Exactly solvable pieces for the mixed-spin (3/2, 1) Heisenberg model on the two-sublattice simple cubic lattice

Spins 3/2 (A sites) and 1 (B sites) sit on the infinite simple cubic lattice. Its 3D cell has two sites (A, B), and B(0,1,0) is B shifted by (0,1,0) cells. Each cell's six bonds are equivalent, with J = 1: A–B, A–B(0,1,0), A–B(0,0,−1), A–B(−1,1,0), A–B(−1,0,−1), A–B(−1,1,−1).
H = Σ J Sᵢ·Sⱼ counts each bond once, with ħ = 1. Bound the ground-state energy per site, e.

Decimal bounds are rounded outwards (lower ones down, upper ones up). Gaps and percentages come from the printed numbers.

Let c be the mean of ⟨S·S⟩ over the bonds. There are 3 bonds per site, so e = 3c. An operator inequality on a small piece, averaged over its symmetry copies, constrains c in any state. Minimizing e under such constraints gives a lower bound. A piece's sites are numbered as listed, and a sum of spins shares its letter with its quantum number.

Single bonds allow −5/2 ≤ c ≤ 3/2 for spins 1 and 3/2, so e ≥ −15/2, with the optimum c = −5/2.

Stars.
(a) On the six-arm star {B, A, A(0,−1,0), A(0,0,1), A(1,−1,0), A(1,0,1), A(1,−1,1)}, K = S₂+…+S₇ and T = S₁+K give S₁·K = (1/2)T(T+1) − (1/2)K(K+1) − 1, with minimum −10 at (K, T) = (9, 8) (next −9 at (8, 7), then −8 at (7, 6)). Its six bonds give 6c ≥ −10, which the last optimum's −15 violates.
By (a), e = (1/2)(6c) ≥ −5, now at c = −5/3.

Complete multipartite pieces.
(b) On the square {B(0,1,0), B(0,0,−1), A, A(1,0,0)} (opposite corners first), K = S₁+S₂, L = S₃+S₄ and T = K+L give K·L = (1/2)T(T+1) − (1/2)L(L+1) − (1/2)K(K+1), with minimum −8 at (K, L, T) = (2, 3, 1) (next −6 at (2, 2, 0) and (2, 3, 2)). Its four bonds give 4c ≥ −8, which the last optimum's −20/3 satisfies.
They gain nothing, as c = −5/3 still satisfies the one inequality kept for these pieces.

Trial states give upper bounds.
Put B down and A up in every cell. Then 6 of 6 bonds are antiparallel, so c = −3/2 and e ≤ −9/2 = −4.5.
On each antiparallel bond, with i up and j down, now apply exp(−2iθ SˣᵢSʸⱼ), and write s = sin θ, u = cos θ. These gates commute, and a partner of spin S shortens a site's mean spin by u^(2S). Summing 2S over a site's partners gives m = 12 (A) and 18 (B). With g = uᵐ⁻¹, a gated bond's ⟨S·S⟩ is multiplied by gᵢgⱼ + s(gᵢ + gⱼ):
  c = −(3/2)u²⁸ − (3/2)su¹¹ − (3/2)su¹⁷
At s = 0.07, c ≈ −1.6032 and e ≤ −4.8096.

Each row keeps the pieces above it, except in the last column. Gaps run from the exact fractions above to the −4.8096 of the gated state, relative to its magnitude.
pieces added | inequalities kept for these pieces (the strongest for each left side) | e ≥ | gap | e ≥ from these and single bonds
single bonds | 2 | −7.5000 | 56% | −7.5000
stars | 1 | −5.0000 | 4.0% | −5.0000
complete multipartite pieces | 1 | −5.0000 | 4.0% | −6.0000
The last column also rests on:
  for complete multipartite pieces, e = (3/4)(4c) ≥ −6

So −5.0000 ≤ e ≤ −4.8096.